Raising a lower bound with T1 and T2 operators, a few at a time: two O–F σ bonds of oxygen difluoride with its F1–O and O–F3 bonds stretched to 1.55 Å

Oxygen difluoride (F₂O, SMILES FOF, with its heavy atoms numbered from the left), with its F1–O and O–F3 bonds stretched from 1.37 to 1.55 Å. We keep 4 electrons in 4 atom-centred combinations of RHF/cc-pVDZ orbitals, and freeze the other 22. They are 1 = p(F1→O), 2 = p(O→F1), 3 = p(O→F3), 4 = p(F3→O).

Let a_p and b_p remove an up and a down electron from orbital p, and E_pq = a_p†a_q + b_p†b_q. Then H = Σ h_pq E_pq + ½ Σ (pq|rs) (E_pq E_rs − δ_qr E_ps) is defined by these rounded integrals, with h_pq = h_qp and (pq|rs) = (qp|rs) = (rs|pq). Any others are set to zero. That can drop small repulsion integrals, apart from their mean field, which we add to h. With that and the rounding, this H is only a model of the active space. Energies are in millihartree.
h11 = −1956, h22 = −2272, h33 = −2272, h44 = −1956, h12 = −252, h13 = −13, h14 = −9, h23 = −89, h24 = −13, h34 = −252
(11|11) = 986, (11|22) = 431, (11|33) = 359, (11|44) = 239, (22|22) = 884, (22|33) = 771, (22|44) = 359, (33|33) = 884, (33|44) = 431, (44|44) = 986
(12|12) = 10, (23|23) = 54, (34|34) = 10
(11|13) = −3, (11|14) = −2, (11|23) = 9, (11|24) = 4, (11|34) = −2, (22|12) = 6, (22|13) = 3, (22|23) = 11, (22|24) = 3, (22|34) = −6, (33|12) = −6, (33|13) = 3, (33|23) = 11, (33|24) = 3, (33|34) = 6, (44|12) = −2, (44|13) = 4, (44|14) = −2, (44|23) = 9, (44|24) = −3
(12|23) = 3, (23|34) = 3

E₀ is the lowest energy of this finite-basis H for N↑ = 2 up and N↓ = 2 down electrons. Write u_p = a_p†a_p and d_p = b_p†b_p for the occupations. ⟨H⟩ is linear in the moments, the expectation values of normal-ordered products, which make up the reduced density matrices (RDMs). As H is real, we can take the state to be real, so that a product and its adjoint have the same moment. We also average every state over exchanging up and down, so that ⟨d1⟩ = ⟨u1⟩ and so on. Minimizing ⟨H⟩ over all values of the moments that meet a chosen set of necessary conditions is a semidefinite program, and gives a lower bound (the variational 2-RDM method, or bootstrap).

The N-representability conditions that we impose are:
- Sum rules: ⟨(N↑ − 2)X⟩ = ⟨(N↓ − 2)X⟩ = 0, where X is 1, a_p†a_q or b_p†b_q.
- The square O†O has ⟨O†O⟩ ≥ 0 for every real combination O of the operators in a chosen basis, so that their moment matrix ⟨A†B⟩ is positive semidefinite. It has a block for each way of changing N↑ and N↓, up to exchanging them: a†a (with b†b and 1), a†b, aa, ba, a†a†, a†b†, a and a†. Complete blocks give the P (pair), Q (hole pair) and G (particle–hole) conditions.

For a cubic operator O, the three-body terms cancel in the anticommutator {O†, O} = O†O + OO†, which we take as its square. So ⟨{O†, O}⟩ ≥ 0 is one more condition on the same moments (Erdahl). Cubic operators in the basis get blocks of their own, with entries ⟨{A†, B}⟩. The blocks are a†aa (with b†ba) and b†aa, which if complete give the T2 condition, and aaa and baa, which give T1. As in the T2′ condition, block a†aa can also take linear operators L′ and L″, through ⟨(O + L′)†(O + L′) + (O + L″)(O + L″)†⟩ ≥ 0.

This H is small enough to diagonalize, so we do that first. To make a trial state, we take the main kets of the exact lowest state, and optimize and round their amplitudes. This trial state, which we don't normalize, gives an upper bound. In its kets, pq creates the singlet pair a_p†b_q† + a_q†b_p†, and pp creates a_p†b_p†.
ψ = 200|12 34⟩ + 143|11 34⟩ + 143|12 44⟩ + 103|12 33⟩ + 103|22 34⟩ + 90|11 33⟩ + 90|22 44⟩ + 88|11 44⟩ + 48|22 33⟩ − 17|14 22⟩ − 17|14 33⟩ + 13|14 23⟩ + 9|11 24⟩ + 9|13 44⟩ − 7|13 22⟩ − 7|24 33⟩ + 4|11 23⟩ + 4|23 44⟩ − 3|11 22⟩ − 3|33 44⟩
Its energy is U ≈ −6533.873, and its correlation energy, counted from the determinant of its most occupied natural orbitals, is 119. The orbitals hold 1.08, 0.92, 0.92 and 1.08 electrons. By the gap we mean U minus the lower bound, and by a gain or loss a rise or fall of the lower bound. We also use E₀ to judge our progress and decide when to stop.

We start with every linear and quadratic operator in the basis. The bound is then −6536.522.

At each step we look for single operators or small groups that would rule out the current minimizer, and shortlist them, mainly by cheap estimates that use ψ. We try each candidate by solving again, and keep the one that raises the bound most per operator. Those that we show or work through are picked afterwards: the winner, and a sample that favours large gains and violations. Choices are made before rounding, and ties or very near ties are broken arbitrarily. Gains, losses and computed bounds follow from the rounded gaps, so a very small gain or loss shows as zero. Moments, matrix entries, weights and other diagnostics are each rounded from unrounded values, so they can disagree in the last digits, or show as zero when small. Numbers are computed in floating point unless they are called proved. Proved bounds are rounded outwards, and the windows between them come from the printed numbers, as do percentages. By the minimizer we mean the optimal moments, taken near their analytic centre if they aren't unique.

The dual solution is a certificate: it writes ⟨H⟩ as the bound plus nonnegative terms, such as weighted squares. A term's slack is its value in ψ, so the slacks add up to the gap and show where the bound, or ψ, falls short. In a tight certificate, an operator's square can therefore have a large weight only if the operator nearly annihilates ψ. A certificate's split into squares isn't unique, so squares that we quote in different places can come from different splits. If a square averages to −v at the minimizer, forcing it up to zero should raise the bound by about kv²/2, where k is its stiffness. A new operator often gains more than that, since it allows other squares too. One extra solve gives the stiffness of every square: 1/k = gᵀ(∇²Φ)⁻¹g, where g is the gradient of that average with respect to the independent moments, and Φ = −μ Σ log det is the interior-point solver's barrier, summed over the blocks and scalar inequalities, at the central path's point with μ = gap/200.

Step 1. The gap is 2.649. We try 22 candidates, and show 8.
The off-diagonal moments that lower the minimizer's energy most, relative to ψ, are ⟨a2†b3†b2a3⟩ = −0.027 (−0.016 in ψ; coefficient 108 in ⟨H⟩, counting every term with this moment), ⟨a2†b2†b3a3⟩ = −0.004 (0.000 in ψ; coefficient 108 in ⟨H⟩), ⟨d2a2†a3⟩ = 0.0134 (0.0157 in ψ; coefficient 44 in ⟨H⟩) and ⟨d3a2†a3⟩ = 0.0134 (0.0157 in ψ; coefficient 44 in ⟨H⟩).
add | lowest eigenvector of the enlarged matrix | eigenvalue −v | eigenvector's square in ψ | k | kv²/2 | gain
b1†a4a2, b2†a2a1, b3†a3a1 | b2†a2a1 − 0.08 b3†a3a1 + 0.06 b1†a4a2 | −0.0024 | 0.00084 | 210000 | 0.60 | 0.727
b2†a2a1, b3†a3a1, b3†a4a2 | 0.9 b2†a2a1 + 0.3 b3†a4a2 − 0.3 b3†a3a1 | −0.0044 | 0.0017 | 39000 | 0.38 | 0.660
b2†a2a1, b3†a3a1, b4†a4a3 | 0.9 b2†a2a1 − 0.5 b4†a4a3 − 0.1 b3†a3a1 | −0.0028 | 0.00037 | 150000 | 0.59 | 0.871
b2†a4a2, b3†a4a3 | b3†a4a3 − 0.08 b2†a4a2 | −0.0019 | 0.0012 | 170000 | 0.31 | 0.337
b4a2a1, b3a4a2, b2a4a3 | 0.9 b2a4a3 − 0.5 b4a2a1 + 0.1 b3a4a2 | −0.0028 | 0.00037 | 150000 | 0.59 | 0.871
b3a3a1, b3a4a2, b2a4a3 | 0.9 b2a4a3 − 0.3 b3a3a1 + 0.3 b3a4a2 | −0.0044 | 0.0017 | 39000 | 0.38 | 0.660
b4a3a2, b3a4a2 | 0.7 b3a4a2 − 0.7 b4a3a2 | −0.00080 | 0.00054 | 420000 | 0.13 | 0.106
b3a4a2, b2a4a3 | b2a4a3 + 0.08 b3a4a2 | −0.0019 | 0.0012 | 170000 | 0.31 | 0.337
We keep b2†a2a1, b3†a3a1 and b4†a4a3. The new certificate has b3†a3a1 in the square of b2†a2a1 − 0.71 b4†a4a3 − 0.09 b3†a3a1, with weight 374, and its cross terms with b3†a3a1 supply 70 of the coefficient 108 of ⟨a2†b3†b2a3⟩ in ⟨H⟩.

Step 2. The gap is 1.778. We try 26 candidates, and show 8.
Terms with most slack, taking at most one from each block: the square of u2 + d2 + 0.84 u3 − 1.52 + … with weight 294 has 0.53.
Off the diagonal, the energy is lowered most by ⟨a2†b2†b3a3⟩ = −0.007 (0.000 in ψ; coefficient 108 in ⟨H⟩) and ⟨a2†a4⟩ = 0.0042 (0.0029 in ψ; coefficient −52 in ⟨H⟩).
The minimizer has ⟨u1a2†a4⟩ = 0.0186 (0.0167 in ψ; coefficient 16 in ⟨H⟩). For A = b2†a2a1, B = b4†a4a3, C = b3†a3a1 and D = b2†a4a1,
⟨{A†, A}⟩ = ⟨u2⟩ + ⟨u1u2⟩ − ⟨u1d2⟩ − ⟨u2d2⟩ = 0.00146
⟨{A†, B}⟩ = 0, ⟨{B†, B}⟩ = ⟨u4⟩ + ⟨u3u4⟩ − ⟨u3d4⟩ − ⟨u4d4⟩ = 0.0029
⟨{A†, C}⟩ = −⟨a2†b3†b2a3⟩ = 0.0156, ⟨{B†, C}⟩ = ⟨a1†b4†b3a4⟩ = −0.0220, ⟨{C†, C}⟩ = ⟨u3⟩ + ⟨u1u3⟩ − ⟨u1d3⟩ − ⟨u3d3⟩ = 0.331
⟨{A†, D}⟩ = ⟨u1a2†a4⟩ − ⟨d2a2†a4⟩ = 0.0093, ⟨{B†, D}⟩ = −⟨a1†b4†b2a3⟩ = 0.0058, ⟨{C†, D}⟩ = −⟨a2†b3†b4a3⟩ = −0.016, ⟨{D†, D}⟩ = ⟨u2⟩ + ⟨u1u4⟩ − ⟨u1d2⟩ − ⟨u2d4⟩ = 0.132
So O = A − 0.4B − 0.08C − 0.06D has ⟨{O†, O}⟩ = −0.00038, against 0.00018 in ψ.
Adding b2†a4a1 would give the enlarged matrix the lowest eigenvalue −0.00031, whose eigenvector's square has stiffness 1500000, which suggests a gain of 0.072. It gains 0.113.
Other candidates:
add | eigenvector | −v | in ψ | k | kv²/2 | gain
b1†a3a1 | 0.9 b2†a2a1 − 0.3 b4†a4a3 − 0.06 b3†a3a1 + 0.03 b1†a3a1 | −0.00020 | 0.00019 | 1400000 | 0.028 | 0.056
b1†a3a1, b1†a4a2, b4†a2a1 | 0.9 b4†a2a1 − 0.3 b2†a2a1 + 0.2 b4†a4a3 − 0.2 b1†a4a2 + … | −0.0024 | 0.0010 | 61000 | 0.18 | 0.393
b2†a3a2, b2†a4a3, b3†a4a2 | 0.7 b2†a4a3 + 0.5 b2†a2a1 + 0.3 b4†a4a3 + 0.3 b3†a4a2 + … | −0.0025 | 0.00084 | 62000 | 0.19 | 0.261
b2†a3a2, b3†a4a2, b4†a4a1 | 0.6 b3†a3a1 − 0.5 b2†a2a1 + 0.5 b4†a4a1 − 0.3 b4†a4a3 + … | −0.0028 | 0.00023 | 29000 | 0.11 | 0.278
b2†a3a2, b4†a4a1 | 0.6 b3†a3a1 − 0.6 b2†a2a1 + 0.5 b4†a4a1 − 0.2 b4†a4a3 + … | −0.0019 | 0.00076 | 28000 | 0.051 | 0.164
b4†a2a1 | 0.8 b4†a2a1 − 0.6 b2†a2a1 + 0.1 b4†a4a3 + 0.07 b3†a3a1 | −0.0012 | 0.00021 | 74000 | 0.053 | 0.104
b2a3a1, b1a3a2 | 0.7 b2a3a1 − 0.7 b1a3a2 | −0.00034 | 0.00044 | 280000 | 0.016 | 0.014
We keep b1†a3a1, b1†a4a2 and b4†a2a1.

Step 3. The gap is 1.385. We try 23 candidates, and show 8.
The minimizer has ⟨a2†b3†b2a3⟩ = −0.0180 (−0.0160 in ψ; coefficient 108 in ⟨H⟩) and ⟨a1†a3†a4a2⟩ = 0.219 (0.214 in ψ; coefficient 0 in ⟨H⟩). For A = b2†a2a1, B = b3†a3a1, C = b3†a4a2 and D = b1†a3a1,
⟨{A†, A}⟩ = ⟨u2⟩ + ⟨u1u2⟩ − ⟨u1d2⟩ − ⟨u2d2⟩ = 0.00180
⟨{A†, B}⟩ = −⟨a2†b3†b2a3⟩ = 0.01799, ⟨{B†, B}⟩ = ⟨u3⟩ + ⟨u1u3⟩ − ⟨u1d3⟩ − ⟨u3d3⟩ = 0.3307
⟨{A†, C}⟩ = ⟨a1†b3†b2a4⟩ = 0.00832, ⟨{B†, C}⟩ = ⟨a1†a3†a4a2⟩ = 0.2195, ⟨{C†, C}⟩ = ⟨u3⟩ + ⟨u2u4⟩ − ⟨u2d3⟩ − ⟨u3d4⟩ = 0.1614
⟨{A†, D}⟩ = −⟨a1†b2†b3a2⟩ = −0.0148, ⟨{B†, D}⟩ = ⟨a1†a3⟩ − ⟨d1a1†a3⟩ − ⟨d3a1†a3⟩ = −0.009, ⟨{C†, D}⟩ = 0, ⟨{D†, D}⟩ = ⟨u1⟩ + ⟨u1u3⟩ − ⟨u1d1⟩ − ⟨u1d3⟩ = 0.33
So O = A − 0.2B + 0.2C + 0.04D has ⟨{O†, O}⟩ = −0.00046, against 0.00037 in ψ.
Adding b3†a4a2 would give eigenvalue −0.0011 and stiffness 78000, so we expect 0.047. It gains 0.067.
Other candidates:
add | eigenvector | −v | in ψ | k | kv²/2 | gain
b2†a4a1 | 0.8 b4†a2a1 − 0.6 b2†a2a1 + 0.2 b1†a4a2 + 0.1 b2†a4a1 + … | −0.00020 | 0.00038 | 410000 | 0.008 | 0.025
b2†a3a2 | 0.6 b1†a3a1 − 0.5 b2†a2a1 + 0.5 b2†a3a2 + 0.4 b4†a4a3 + … | −0.00093 | 0.00026 | 40000 | 0.017 | 0.020
b2†a4a3 | 0.9 b2†a4a3 − 0.3 b2†a2a1 + 0.2 b1†a4a2 + 0.1 b4†a2a1 + … | −0.00042 | 0.00016 | 260000 | 0.023 | 0.040
b4†a4a1 | 0.5 b4†a4a1 + 0.5 b3†a3a1 − 0.5 b4†a2a1 − 0.4 b4†a4a3 + … | −0.0017 | 0.00072 | 38000 | 0.055 | 0.043
b4†a4a1, b4†a3a2 | 0.6 b4†a4a3 − 0.5 b3†a3a1 − 0.4 b4†a4a1 + 0.3 b2†a2a1 + … | −0.0025 | 0.00024 | 36000 | 0.11 | 0.112
b4†a3a2 | 0.8 b4†a4a3 + 0.5 b2†a2a1 + 0.2 b1†a3a1 − 0.2 b4†a3a2 + … | −0.0010 | 0.00047 | 80000 | 0.040 | 0.048
b2a2a1, b1a3a1 | b2a2a1 − 0.1 b1a3a1 | −0.000061 | 0.00019 | 580000 | 0.001 | 0.001
We keep b3†a4a2, which takes two electrons from p(O→F1) and p(F3→O) and puts one into p(O→F3).

Step 4. The gap is 1.318. We try 23 candidates, and show 7.
Slack in each block or other part of the certificate, leaving out any that rounds to zero: a†a 1.07, a†b 0.05, ba 0.05, a†b† 0.11, b†aa 0.04.
The minimizer has ⟨u2d4⟩ = 0.267 (0.264 in ψ) and ⟨u1d3⟩ = 0.267 (0.264 in ψ). For A = b4†a2a1, B = b3†a3a1, C = b4†a4a1 and D = b1†a3a1,
⟨{A†, A}⟩ = ⟨u4⟩ + ⟨u1u2⟩ − ⟨u1d4⟩ − ⟨u2d4⟩ = 0.0006
⟨{A†, B}⟩ = −⟨a2†b3†b4a3⟩ = −0.0130, ⟨{B†, B}⟩ = ⟨u3⟩ + ⟨u1u3⟩ − ⟨u1d3⟩ − ⟨u3d3⟩ = 0.3309
⟨{A†, C}⟩ = ⟨u1a2†a4⟩ − ⟨d4a2†a4⟩ = 0.0148, ⟨{B†, C}⟩ = −⟨a3†b4†b3a4⟩ = −0.3503, ⟨{C†, C}⟩ = ⟨u4⟩ + ⟨u1u4⟩ − ⟨u1d4⟩ − ⟨u4d4⟩ = 0.3710
⟨{A†, D}⟩ = −⟨a1†b2†b3a4⟩ = −0.006, ⟨{B†, D}⟩ = ⟨a1†a3⟩ − ⟨d1a1†a3⟩ − ⟨d3a1†a3⟩ = −0.010, ⟨{C†, D}⟩ = −⟨a1†b4†b3a4⟩ = 0.023, ⟨{D†, D}⟩ = ⟨u1⟩ + ⟨u1u3⟩ − ⟨u1d1⟩ − ⟨u1d3⟩ = 0.33
So O = A − 0.75B − 0.75C + 0.05D has ⟨{O†, O}⟩ = −0.0021, against 0.00026 in ψ.
Adding b4†a4a1 would give eigenvalue −0.0014 and stiffness 63000, so we expect 0.062. It gains 0.092.
Other candidates:
add | eigenvector | −v | in ψ | k | kv²/2 | gain
b1†a4a1, b2†a4a1 | 0.6 b1†a4a2 + 0.6 b4†a2a1 + 0.5 b2†a4a1 + 0.3 b4†a4a3 + … | −0.0016 | 0.00011 | 130000 | 0.17 | 0.214
b1†a4a1, b2†a4a1, b4†a4a1 | 0.5 b4†a2a1 + 0.4 b1†a4a2 − 0.4 b3†a3a1 + 0.4 b2†a4a1 + … | −0.0024 | 0.00004 | 47000 | 0.14 | 0.272
b2†a3a2 | 0.6 b2†a2a1 − 0.6 b1†a3a1 − 0.5 b2†a3a2 − 0.2 b4†a4a3 + … | −0.00090 | 0.000039 | 61000 | 0.025 | 0.048
b4†a3a1 | 0.7 b4†a4a3 + 0.7 b4†a2a1 − 0.1 b2†a2a1 + 0.019 b4†a3a1 + … | −0.000059 | 0.000034 | 2300000 | 0.004 | 0.016
b4†a3a2 | 0.8 b4†a4a3 + 0.5 b4†a2a1 − 0.2 b4†a3a2 + 0.1 b2†a2a1 + … | −0.00027 | 0.00010 | 330000 | 0.012 | 0.025
b4†a4a2 | 0.8 b4†a4a3 + 0.5 b4†a2a1 + 0.2 b3†a4a2 + 0.016 b4†a4a2 + … | −0.000080 | 0.000020 | 1300000 | 0.004 | 0.015
We keep b1†a4a1 and b2†a4a1. The new certificate has b1†a4a1 in the square of b1†a4a2 + 0.81 b2†a4a1 + 0.24 b4†a4a3 + 0.15 b1†a4a1 + …, with weight 208.

Step 5. The gap is 1.104. We try 23 candidates, and show 7.
Terms with most slack: the square of u3 + d3 + 0.66 u2 − 1.47 + … with weight 355 has 0.46.
The minimizer has ⟨u2d4⟩ = 0.2665 (0.2637 in ψ) and ⟨u1d3⟩ = 0.2656 (0.2637 in ψ). For A = b4†a2a1, B = b3†a3a1, C = b4†a4a1 and D = b1†a3a1,
⟨{A†, A}⟩ = ⟨u4⟩ + ⟨u1u2⟩ − ⟨u1d4⟩ − ⟨u2d4⟩ = 0.0006
⟨{A†, B}⟩ = −⟨a2†b3†b4a3⟩ = −0.01317, ⟨{B†, B}⟩ = ⟨u3⟩ + ⟨u1u3⟩ − ⟨u1d3⟩ − ⟨u3d3⟩ = 0.3325
⟨{A†, C}⟩ = ⟨u1a2†a4⟩ − ⟨d4a2†a4⟩ = 0.01447, ⟨{B†, C}⟩ = −⟨a3†b4†b3a4⟩ = −0.35066, ⟨{C†, C}⟩ = ⟨u4⟩ + ⟨u1u4⟩ − ⟨u1d4⟩ − ⟨u4d4⟩ = 0.3699
⟨{A†, D}⟩ = −⟨a1†b2†b3a4⟩ = −0.005, ⟨{B†, D}⟩ = ⟨a1†a3⟩ − ⟨d1a1†a3⟩ − ⟨d3a1†a3⟩ = −0.011, ⟨{C†, D}⟩ = −⟨a1†b4†b3a4⟩ = 0.024, ⟨{D†, D}⟩ = ⟨u1⟩ + ⟨u1u3⟩ − ⟨u1d1⟩ − ⟨u1d3⟩ = 0.33
So O = A − 0.9B − 0.9C + 0.05D has ⟨{O†, O}⟩ = −0.0017, against 0.00031 in ψ.
Adding b4†a4a1 would give eigenvalue −0.0011 and stiffness 62000, so we expect 0.038. It gains 0.058.
Other candidates:
add | eigenvector | −v | in ψ | k | kv²/2 | gain
b1†a3a2 | 0.7 b1†a4a2 + 0.6 b2†a4a1 − 0.2 b1†a3a1 − 0.1 b1†a3a2 + … | −0.00046 | 0.00028 | 1500000 | 0.16 | 0.191
b1†a4a3 | 0.7 b1†a4a3 + 0.5 b1†a4a2 + 0.4 b2†a4a1 − 0.1 b1†a3a1 + … | −0.00027 | 0.000069 | 140000 | 0.005 | 0.015
b2†a3a2 | 0.6 b1†a3a1 + 0.5 b2†a3a2 − 0.4 b2†a2a1 + 0.4 b4†a4a3 + … | −0.00050 | 0.000065 | 110000 | 0.014 | 0.043
b3†a3a2 | 0.8 b4†a4a3 + 0.5 b4†a2a1 − 0.3 b1†a4a2 − 0.017 b3†a3a2 + … | −0.00011 | 0.000020 | 2100000 | 0.013 | 0.020
b4†a3a1 | 0.6 b4†a4a3 + 0.6 b4†a2a1 − 0.4 b1†a4a2 + 0.021 b4†a3a1 + … | −0.000070 | 0.000035 | 3500000 | 0.009 | 0.017
b4†a3a2 | 0.7 b4†a4a3 − 0.5 b1†a4a2 + 0.4 b4†a2a1 − 0.1 b4†a3a2 + … | −0.00026 | 0.00011 | 460000 | 0.016 | 0.034
We keep b1†a3a2, which takes two electrons from p(O→F1) and p(O→F3) and puts one into p(F1→O). The new certificate has b1†a3a2 in the square of b1†a4a2 + 0.8 b2†a4a1 − 0.22 b1†a3a1 − 0.08 b1†a3a2 + …, with weight 381.

Step 6. The gap is 0.913. We try 22 candidates, and show 8.
add | eigenvector | −v | in ψ | k | kv²/2 | gain
b2†a3a2 | 0.5 b1†a3a1 + 0.5 b2†a3a2 − 0.5 b2†a2a1 + 0.3 b4†a2a1 + … | −0.00044 | 0.000042 | 150000 | 0.015 | 0.041
b2†a4a2 | 0.6 b1†a4a2 − 0.5 b2†a4a2 + 0.4 b2†a4a1 − 0.3 b1†a4a1 + … | −0.00048 | 0.00012 | 120000 | 0.014 | 0.029
b2†a4a3 | 0.7 b2†a4a3 + 0.6 b1†a4a2 + 0.3 b2†a4a1 − 0.1 b1†a3a1 + … | −0.00055 | 0.000027 | 130000 | 0.020 | 0.023
b3†a4a1 | 0.6 b4†a4a3 + 0.6 b4†a2a1 − 0.5 b1†a4a2 − 0.019 b3†a4a1 + … | −0.000043 | 0.000041 | 5000000 | 0.005 | 0.010
b3†a4a1, b4†a3a1, b4†a3a2 | 0.5 b3†a4a2 + 0.4 b4†a3a1 + 0.4 b3†a4a1 + 0.4 b4†a3a2 + … | −0.0013 | 0.00006 | 130000 | 0.11 | 0.233
b3†a4a1, b4†a3a2, b4†a4a2 | 0.6 b3†a4a2 + 0.5 b4†a3a2 + 0.3 b1†a4a2 + 0.3 b2†a4a1 + … | −0.0012 | 0.00008 | 130000 | 0.094 | 0.253
b4†a4a1 | 0.6 b3†a3a1 + 0.5 b4†a4a1 − 0.4 b4†a2a1 − 0.3 b4†a4a3 + … | −0.00071 | 0.000017 | 73000 | 0.018 | 0.029
b4†a3a2 | 0.6 b4†a4a3 − 0.5 b1†a4a2 + 0.4 b4†a2a1 − 0.1 b4†a3a2 + … | −0.00025 | 0.00012 | 530000 | 0.017 | 0.043
We keep b3†a4a1, b4†a3a2 and b4†a4a2. The new certificate has b4†a4a2 in the square of b3†a4a2 + 0.8 b4†a3a2 − 0.21 b3†a3a1 + 0.21 b4†a4a2 + 0.1 b4†a4a3 + …, with weight 299, and its cross terms with b4†a4a2 supply 12 of the coefficient 36 of ⟨u4a2†a3⟩ in ⟨H⟩.

Step 7. The gap is 0.660. We try 18 candidates, and show 10.
Terms with most slack: the square of u3 + d3 + 0.72 u2 − 1.98 + … with weight 355 has 0.25; the square of a1†b1† − 0.63 a1†b4† − 0.63 a4†b1† + 0.53 a4†b4† + … with weight 10 has 0.05.
add | eigenvector | −v | in ψ | k | kv²/2 | gain
b1†a2a1 | 0.7 b1†a2a1 − 0.5 b1†a4a2 − 0.4 b2†a4a1 + 0.3 b4†a2a1 + … | −0.00052 | 0.000045 | 57000 | 0.008 | 0.009
b2†a3a1, b3†a2a1, b4†a4a1 | 0.5 b2†a3a1 + 0.4 b1†a3a2 − 0.4 b3†a2a1 + 0.3 b3†a3a1 + … | −0.0010 | 0.00004 | 100000 | 0.050 | 0.171
b2†a3a1, b4†a3a1, b4†a4a1 | 0.5 b4†a4a1 + 0.4 b3†a3a1 + 0.4 b2†a3a1 + 0.4 b3†a4a1 + … | −0.0010 | 0.00005 | 83000 | 0.042 | 0.208
b2†a3a2 | 0.5 b2†a3a2 + 0.5 b1†a3a1 + 0.4 b1†a4a2 + 0.4 b2†a4a1 + … | −0.00059 | 0.000054 | 170000 | 0.030 | 0.065
b2†a4a2 | 0.6 b2†a4a2 + 0.5 b1†a4a1 − 0.4 b1†a4a2 + 0.3 b4†a4a3 + … | −0.00026 | 0.000016 | 160000 | 0.005 | 0.016
b2†a4a3 | 0.7 b2†a4a3 − 0.5 b3†a4a2 − 0.4 b4†a3a2 − 0.3 b2†a4a1 + … | −0.00047 | 0.000037 | 290000 | 0.032 | 0.048
b3†a2a1 | 0.8 b3†a2a1 − 0.4 b4†a2a1 − 0.3 b3†a4a2 + 0.2 b2†a2a1 + … | −0.00030 | 0.000014 | 170000 | 0.008 | 0.013
b3†a3a2 | 0.5 b3†a3a2 + 0.5 b4†a4a2 − 0.4 b4†a4a3 − 0.3 b3†a4a2 + … | −0.00067 | 0.000045 | 65000 | 0.015 | 0.034
b4†a3a1 | 0.6 b4†a4a3 + 0.6 b4†a3a1 + 0.4 b3†a4a1 + 0.2 b2†a4a1 + … | −0.00046 | 0.000021 | 96000 | 0.010 | 0.022
b4†a4a1 | 0.5 b4†a4a1 + 0.5 b3†a3a1 + 0.4 b4†a3a2 + 0.4 b3†a4a2 + … | −0.00056 | 0.000047 | 220000 | 0.034 | 0.061
We keep b2†a3a1, b4†a3a1 and b4†a4a1. To see why b3†a3a1 and b4†a4a1 go together, note that b3†a3a1|12 34⟩ = −b4†a4a1|12 34⟩ and b3†a3a1|14 23⟩ = b4†a4a1|12 34⟩. In ψ, |12 34⟩ and |14 23⟩ have amplitudes 200 and 13, so they cancel in b3†a3a1 + 0.94 b4†a4a1. Its square averages to 0.0009 in ψ, against 0.33 for b3†a3a1 alone. The new certificate has b4†a4a1 in the square of b3†a3a1 + 0.97 b4†a4a1 − 0.49 b4†a4a3 + 0.37 b4†a2a1 + …, with weight 115.

Step 8. The gap is 0.452. We try 14 candidates, and show 6.
add | eigenvector | −v | in ψ | k | kv²/2 | gain
b1†a4a3 | 0.7 b1†a4a3 − 0.4 b4†a4a3 + 0.3 b1†a4a2 + 0.2 b4†a3a1 + … | −0.00029 | 0.000014 | 300000 | 0.013 | 0.025
b2†a3a2 | 0.5 b1†a3a1 + 0.5 b2†a3a2 − 0.4 b4†a2a1 + 0.3 b3†a3a1 + … | −0.00047 | 0.000022 | 420000 | 0.046 | 0.079
b2†a4a2 | 0.6 b2†a4a2 + 0.5 b1†a4a1 − 0.5 b2†a2a1 + 0.4 b3†a3a1 + … | −0.00043 | 0.000005 | 570000 | 0.053 | 0.052
b3†a3a2 | 0.5 b4†a2a1 − 0.5 b4†a4a2 − 0.5 b3†a3a2 − 0.3 b1†a4a2 + … | −0.00068 | 0.000006 | 160000 | 0.037 | 0.039
b3†a4a3 | 0.7 b3†a4a3 + 0.4 b3†a3a1 + 0.4 b4†a4a1 − 0.3 b1†a4a2 + … | −0.00080 | 0.000013 | 62000 | 0.020 | 0.044
b2a3a1, b1a3a2, b3a4a3 | 0.7 b2a3a1 − 0.6 b1a3a2 − 0.4 b3a4a3 | −0.000030 | 0.00023 | 430000 | <0.001 | 0.000
We keep b2†a3a2, which takes two electrons from p(O→F1) and p(O→F3) and puts one into p(O→F1). Note that (b1†a3a1)†|12 34⟩ = −(b2†a3a2)†|12 34⟩ and (b1†a3a1)†|14 23⟩ = (b2†a3a2)†|12 34⟩. In ψ, |12 34⟩ and |14 23⟩ have amplitudes 200 and 13, so they cancel in the adjoint of b1†a3a1 + 0.94 b2†a3a2. Its square averages to 0.0027 in ψ, against 0.34 for b1†a3a1 alone. The new certificate has b2†a3a2 in the square of b2†a3a2 + 0.92 b1†a3a1 + 0.79 b3†a3a1 + 0.72 b4†a4a1 + …, with weight 129.

Step 9. The gap is 0.373. We try 10 candidates, and show 6.
add | eigenvector | −v | in ψ | k | kv²/2 | gain
b1†a2a1 | 0.7 b1†a2a1 − 0.5 b4†a2a1 − 0.3 b1†a3a2 − 0.3 b2†a3a1 + … | −0.00040 | 0.000013 | 160000 | 0.013 | 0.019
b2†a4a2 | 0.6 b2†a4a2 + 0.6 b1†a4a1 + 0.4 b4†a4a3 + 0.2 b3†a3a1 + … | −0.00012 | 0.000007 | 810000 | 0.006 | 0.013
b2†a4a3 | 0.6 b2†a4a3 − 0.3 b2†a4a1 + 0.3 b2†a3a1 − 0.3 b1†a4a2 + … | −0.00026 | 0.000028 | 440000 | 0.015 | 0.046
b3†a2a1 | 0.7 b3†a2a1 − 0.4 b2†a3a1 − 0.4 b1†a3a2 + 0.2 b2†a2a1 + … | −0.00034 | 0.000008 | 220000 | 0.013 | 0.019
b3†a3a2 | 0.6 b4†a2a1 − 0.5 b4†a4a2 − 0.5 b3†a3a2 + 0.2 b1†a3a2 + … | −0.00030 | 0.000004 | 160000 | 0.007 | 0.019
b3†a4a3 | 0.8 b3†a4a3 − 0.4 b1†a3a1 − 0.3 b2†a3a2 + 0.3 b3†a3a1 + … | −0.00017 | 0.000010 | 310000 | 0.004 | 0.010
We keep b2†a4a3, which takes two electrons from p(O→F3) and p(F3→O) and puts one into p(O→F1).

Step 10. The gap is 0.327. We try 9 candidates, and show 7.
Terms with most slack: the square of u3 + d3 + 0.93 u2 − 1.91 + … with weight 171 has 0.19.
add | eigenvector | −v | in ψ | k | kv²/2 | gain
b1†a2a1 | 0.7 b1†a2a1 − 0.5 b4†a2a1 − 0.3 b3†a4a2 − 0.3 b4†a3a2 + … | −0.00028 | 0.000011 | 170000 | 0.007 | 0.016
b1†a4a3 | 0.7 b1†a4a3 + 0.4 b4†a4a3 + 0.3 b1†a3a1 + 0.2 b2†a3a2 + … | −0.00021 | 0.000005 | 460000 | 0.010 | 0.013
b1†a4a3, b3†a4a3 | 0.6 b3†a4a3 − 0.5 b1†a4a3 − 0.3 b1†a3a1 − 0.3 b2†a4a1 + … | −0.00034 | 0.000012 | 140000 | 0.008 | 0.023
b2†a4a2 | 0.6 b2†a4a2 + 0.5 b1†a4a1 + 0.5 b4†a4a3 + 0.2 b2†a4a3 + … | −0.00012 | 0.000003 | 520000 | 0.004 | 0.013
b3†a2a1 | 0.6 b3†a2a1 + 0.4 b2†a2a1 − 0.3 b3†a4a2 − 0.3 b4†a3a2 + … | −0.00010 | 0.000006 | 720000 | 0.004 | 0.010
b3†a3a2 | 0.5 b4†a2a1 − 0.5 b4†a4a2 − 0.5 b3†a3a2 − 0.3 b2†a2a1 + … | −0.00023 | 0.000003 | 160000 | 0.004 | 0.012
b3†a4a3 | 0.7 b3†a4a3 − 0.3 b1†a4a2 − 0.3 b2†a4a1 − 0.3 b1†a3a1 + … | −0.00022 | 0.000015 | 74000 | 0.002 | 0.013
We keep b1†a2a1, which takes two electrons from p(F1→O) and p(O→F1) and puts one into p(F1→O).

Step 11. The gap is 0.311. We try 6 candidates, and show 5.
Slack by part: a†a 0.189, a†b 0.021, ba 0.020, a†b† 0.059, b†aa 0.022.
add | eigenvector | −v | in ψ | k | kv²/2 | gain
b1†a4a3 | 0.7 b1†a4a3 + 0.3 b3†a4a1 + 0.3 b4†a3a1 + 0.2 b1†a3a1 + … | −0.00010 | 0.000003 | 1100000 | 0.006 | 0.007
b2†a4a2 | 0.6 b2†a4a2 − 0.5 b2†a2a1 + 0.5 b1†a4a1 + 0.3 b3†a3a1 + … | −0.000074 | 0.0000014 | 1200000 | 0.003 | 0.005
b3†a2a1 | 0.6 b3†a2a1 − 0.3 b3†a3a1 + 0.3 b1†a2a1 + 0.3 b2†a2a1 + … | −0.00011 | 0.000005 | 540000 | 0.003 | 0.009
b3†a3a2 | 0.5 b4†a2a1 − 0.4 b4†a4a2 − 0.4 b3†a3a2 + 0.3 b1†a3a1 + … | −0.00012 | 0.000003 | 320000 | 0.002 | 0.004
b3†a4a3 | 0.7 b3†a4a3 + 0.4 b3†a3a1 + 0.4 b4†a4a1 − 0.3 b1†a4a2 + … | −0.00015 | 0.000007 | 300000 | 0.003 | 0.005
We keep b3†a2a1, which takes two electrons from p(F1→O) and p(O→F1) and puts one into p(O→F3).

At step 11 we also tried adding many operators at once and pruning them, but got no better small group. With 20 operators added, the bound is −6534.175 and the gap is 0.302. We stop here, after trying two more steps and undoing them, because they gain little per operator. The first one's best candidate, b2†a4a2, would gain only 0.003. Adding many operators at once and pruning them gives no better small group.

To judge what completing one block would gain, we can add up kv²/2 over the negative eigenvectors that it would have at the last minimizer:
block | lowest eigenvalue | Σ kv²/2 | gain
a†aa | −0.0013 | 0.22 | 0.210
b†aa | −0.000088 | 0.003 | 0.004
aaa | 0 | 0 | 0.000
baa | −0.000088 | 0.003 | 0.004
Completing every cubic block would leave a gap of 0.090.

The sum-of-squares certificate for the conditions that we chose, rounded to rational numbers and verified in exact arithmetic, proves E₀ ≥ −6534.176. These are some of its main squares:
weight | operator | slack
636 | b4†a2a1 + 0.23 b2†a4a3 + 0.21 b3†a4a2 + 0.18 b4†a3a2 + … | 0.002
532 | b2†a2a1 − 0.18 b4†a3a2 + 0.14 b1†a4a2 − 0.13 b3†a4a2 + … | 0.003
211 | b1†a4a2 + 0.94 b2†a4a1 + 0.81 b3†a4a2 + 0.72 b4†a3a2 + … | 0.011
148 | b3†a3a1 + 0.87 b4†a4a1 + 0.7 b1†a3a1 + 0.64 b2†a3a2 + … | 0.0005
116 | b4†a3a1 + 0.91 b3†a4a1 + 0.84 b2†a3a1 + 0.78 b1†a3a2 + … | 0.006
65 | b1†a3a1 + 0.91 b2†a3a2 − 0.37 b4†a4a3 − 0.34 b4†a3a2 + … | 0.0004

With the trial state, we have proved −6534.176 ≤ E₀ ≤ −6533.873, a window of 0.303, or 0.25% of ψ's correlation energy. Our earlier diagonalization gave E₀ ≈ −6533.885, so the lower bound is off by 0.291 and the upper by 0.012.